Consistent marginals for the spin-1 Heisenberg J₁–J₂ chain with rhombic anisotropy and a three-spin term

Each site n ∈ ℤ has a spin Sₙ of length 1 (ħ = 1), and

H = Σₙ [Sₙ·Sₙ₊₁ + 1.5 Sₙ·Sₙ₊₂ − [(Sˣₙ)² − (Sʸₙ)²] + SˣₙSᶻₙ₊₁Sˣₙ₊₂ + SʸₙSᶻₙ₊₁Sʸₙ₊₂].

Bound the ground-state energy per site, e, by requiring a cluster's density matrix to look translation invariant.

Gaps and percentages come from the printed, rounded numbers, unless stated otherwise.

On S₁S₂S₃, sharing each term equally among its copies gives

K = (1/2) (S₁·S₂ + S₂·S₃) + (3/2) S₁·S₃ − (1/3) [(Sˣ₁)² − (Sʸ₁)² + (Sˣ₂)² − (Sʸ₂)² + (Sˣ₃)² − (Sʸ₃)²] + Sˣ₁Sᶻ₂Sˣ₃ + Sʸ₁Sᶻ₂Sʸ₃,

whose translates add up to H. The sectors of K begin at −4.4534 for even parity of the number of steps down from all spins up and −3.264 for odd. So e ≥ −4.454 (bounds are verified and rounded outwards). Averaged over translations, the true state has the same reduced density matrix (marginal) on S₁S₂ and S₂S₃, and minimizing ⟨K⟩ under that condition raises the bound to −3.183. To see what matters, each row below requires one more operator to have the same mean on all its copies in the cluster. Each was picked for its gain and simplicity, from up to 13 tried at that step.

operator | copies' means in the previous optimal density matrix | e ≥ | part of the full gain so far | lost if only this row is dropped (from unrounded values)
Sᶻₙ | −0.003, 0.97, −0.003 | −3.508 | 74% | 36%
(Sˣₙ)² − (Sʸₙ)² | 0.31, 0.94, 0.31 | −3.327 | 89% | 18%
Sᶻₙ(Sᶻₙ₊₁)² | 0.08, −0.09 | −3.261 | 94% | 6%
(Sᶻₙ)²Sᶻₙ₊₁ | −0.04, 0.14 | −3.188 | 99.6% | 6%

The multipliers of these conditions add terms that cancel between translates. Rounded, they give the certificate

K′ = 0.5 S₁·S₂ + 0.5 S₂·S₃ + 1.5 S₁·S₃ − 0.5 [(Sˣ₁)² − (Sʸ₁)²] − 0.5 [(Sˣ₃)² − (Sʸ₃)²] + Sˣ₁Sᶻ₂Sˣ₃ + Sʸ₁Sᶻ₂Sʸ₃ − Sᶻ₁ + 2 Sᶻ₂ − Sᶻ₃ + 0.6 Sᶻ₁(Sᶻ₂)² − 0.6 Sᶻ₂(Sᶻ₃)² − 0.6 (Sᶻ₁)²Sᶻ₂ + 0.6 (Sᶻ₂)²Sᶻ₃.

The sectors of K′ begin at −3.25904 for even parity and −3.183 for odd. So e ≥ −3.260. The last row's −3.188 uses the multipliers before rounding, and the full −3.183 uses all the conditions, in separate certificates.

Matrix-product states of bond dimension χ give e ≤ −2.297 (χ = 2), −2.450 (χ = 4), −2.479 (χ = 8), −2.483 (χ = 16) and −2.485 (χ = 32). The best product state found has −2.094, so the correlation energy is about 0.391. The table's three lower bounds impose no condition, equal means for the terms of H, and equal marginals. The gap from the third to −2.485 is given relative to the correlation energy.

cluster | states | no condition | terms of H | marginals | gap | time
S₁S₂S₃ | 27 | −4.454 | −4.448 | −3.183 | 179% | 0.4 s
S₁…S₄ | 81 | −3.737 | −3.609 | −3.159 | 172% | 0.07 s
S₁…S₅ | 243 | −3.070 | −2.832 | −2.626 | 36% | 2 s

Hence −2.626 ≤ e ≤ −2.485. The lower bound comes from the marginals on S₁…S₅, by a separate certificate that is not printed. On S₁…S₅, operators outside H close 59% of the gap left at −2.832.

uncertified mean | optimum on 3 spins | on 5 | trial state
Sₙ·Sₙ₊₁ | −0.124 | −0.100 | −0.088
Sₙ·Sₙ₊₂ | −1.726 | −1.298 | −1.205
(Sˣₙ)² − (Sʸₙ)² | 0.308 | 0.399 | 0.428
SˣₙSᶻₙ₊₁Sˣₙ₊₂ + SʸₙSᶻₙ₊₁Sʸₙ₊₂ | −0.162 | −0.179 | −0.161
Sᶻₙ | 0.081 | 0.079 | 0.092
Sᶻₙ(Sᶻₙ₊₁)² | 0.071 | 0.050 | 0.052
(Sᶻₙ)²Sᶻₙ₊₁ | 0.071 | 0.050 | 0.052

The optimum has entropy 1.74 bits on S₁S₂S₃ but 2.91 on S₁S₂, a drop that no translation-invariant state can have. On S₁…S₅ the drop is 0.46 bits.

With coefficient g on O = SˣₙSᶻₙ₊₁Sˣₙ₊₂ + SʸₙSᶻₙ₊₁Sʸₙ₊₂, equal marginals within S₁…S₄ and freshly optimized trial states with χ ≤ 16 give:

g | e ≥ | e ≤ | product state | gap | ⟨O⟩ at the optimum | in the trial state
0.25 | −3.147 | −2.411 | −2.045 | 201% | −0.006 | −0.038
0.5 | −3.150 | −2.425 | −2.055 | 196% | −0.012 | −0.077
1 | −3.159 | −2.483 | −2.094 | 174% | −0.028 | −0.159
1.5 | −3.178 | −2.605 | −2.156 | 128% | −0.050 | −0.354
2 | −3.289 | −2.808 | −2.239 | 85% | −0.928 | −0.453